Building the Kantorovich potential of three electrons on 8 sites of a body-centred cubic lattice

A finite lattice model has three electrons, at most one per site. With coordinates in units of 1/√3, the sites are A (0,1,0), B (1,2,1), C (3,2,1), D (1,4,1), E (2,1,2), F (2,3,2), G (3,0,3), H (2,1,4). The Coulomb pair energy 36/r is rounded to w = 36, 31, 22, 19, 18, 14, 14, 13 at squared distances r² = 1, 4/3, 8/3, 11/3, 4, 19/3, 20/3, 8. The mean occupations are ρ = A 0.2, B 0.2, C 0.3, D 0.2, E 0.5, F 0.2, G 0.9, H 0.5. A plan is a mixture of configurations (lists of occupied sites) with these means, and V is the least mean repulsion of any plan. No quantum state with these occupations has less.

The pair energies are
   B  C  D  E  F  G  H
A 36 19 19 22 18 14 14
B    31 31 36 36 18 19
C       22 36 36 22 19
D          19 36 13 14
E             31 36 31
F                19 22
G                   36

Given any potential u on the sites, call a configuration's repulsion minus its sum of u its net energy. If c is the lowest of the 56 net energies, averaging gives V ≥ c + Σ u_i ρ_i. Start from the Fermi–Amaldi potential, 2/3 of Σ_{j≠i} w_ij ρ_j, rounded: u = A 34, B 49, C 46, D 35, E 54, F 48, G 37, H 45. The lowest are ACH, AFH, with c = 52 − 34 − 46 − 45 = −73, so V ≥ −73 + 129.8 = 56.8.

If every lowest configuration has at most k electrons in a set S, but ρ(S) > k, raising u on S by δ gains δ(ρ(S) − k), until a fuller configuration ties. Each step scans many sets for an S with a large gain. It lists the configurations that are lowest, then one that ties with them soonest and its present net energy.
1. S = CEG has ρ = 1.7 but gets at most 1 from ACH, AFH. ACG has 2 there, at 55 − 34 − 46 − 37 = −62, so δ = 11. Now u = (34, 49, 57, 35, 65, 48, 48, 45), c = −84, V ≥ 64.5.
2. S = GH has ρ = 1.4 but gets 1 from ACG, ACH. CGH has 2 there, at 77 − 57 − 48 − 45 = −73, so δ = 11. Now u = (34, 49, 57, 35, 65, 48, 59, 56), c = −95, V ≥ 68.9.
3. S = EFG has ρ = 1.6 but gets at most 1 from ACG, ACH, CGH. DEG has 2 there, at 68 − 35 − 65 − 59 = −91, so δ = 4. Now u = (34, 49, 57, 35, 69, 52, 63, 56), c = −99, V ≥ 71.3.
4. S = ABEH has ρ = 1.4 but gets 1 from ACG, CGH, DEG. CEH has 2 there, at 86 − 57 − 69 − 56 = −96, so δ = 3. Now u = (37, 52, 57, 35, 72, 52, 63, 59), c = −102, V ≥ 72.5.
5. S = ABEFGH has ρ = 2.5 but gets 2 from ACG, CEH, CGH, DEG, DEH. AEH has 3 there, at 67 − 37 − 72 − 59 = −101, so δ = 1. Now u = (38, 53, 57, 35, 73, 53, 64, 60), c = −104, V ≥ 73.

The lowest configurations can now be mixed into ρ, and such a plan attains the bound:
probability | configuration | repulsion | sum of u
0.2 | BGH | 18 + 19 + 36 = 73 | 177
0.2 | CGH | 22 + 19 + 36 = 77 | 181
0.2 | DEG | 19 + 13 + 36 = 68 | 172
0.2 | EFG | 31 + 36 + 19 = 86 | 190
0.1 | ACG | 19 + 14 + 22 = 55 | 159
0.1 | AEH | 22 + 14 + 31 = 67 | 171
Hence V = 0.2·73 + 0.2·77 + 0.2·68 + 0.2·86 + 0.1·55 + 0.1·67 = 73, which is 24.08 below the mean field, Σ_{i<j} w_ij ρ_i ρ_j = 97.08. Relative to that 24.08, the gap was 67% initially, 35% after step 1, 7.1% after step 3 and 2.1% after step 4.

A state with this density exceeds V by its mean net energy above c. The next configurations are ACH (1 above), AEG (1 above), BCG (1 above), EFH (2 above), BCH (3 above) and BEG (4 above), which ties with three others. So any state with this density, quantum or classical, whose repulsion is at most 73.1 has at least 90% of its probability on the nine lowest ones.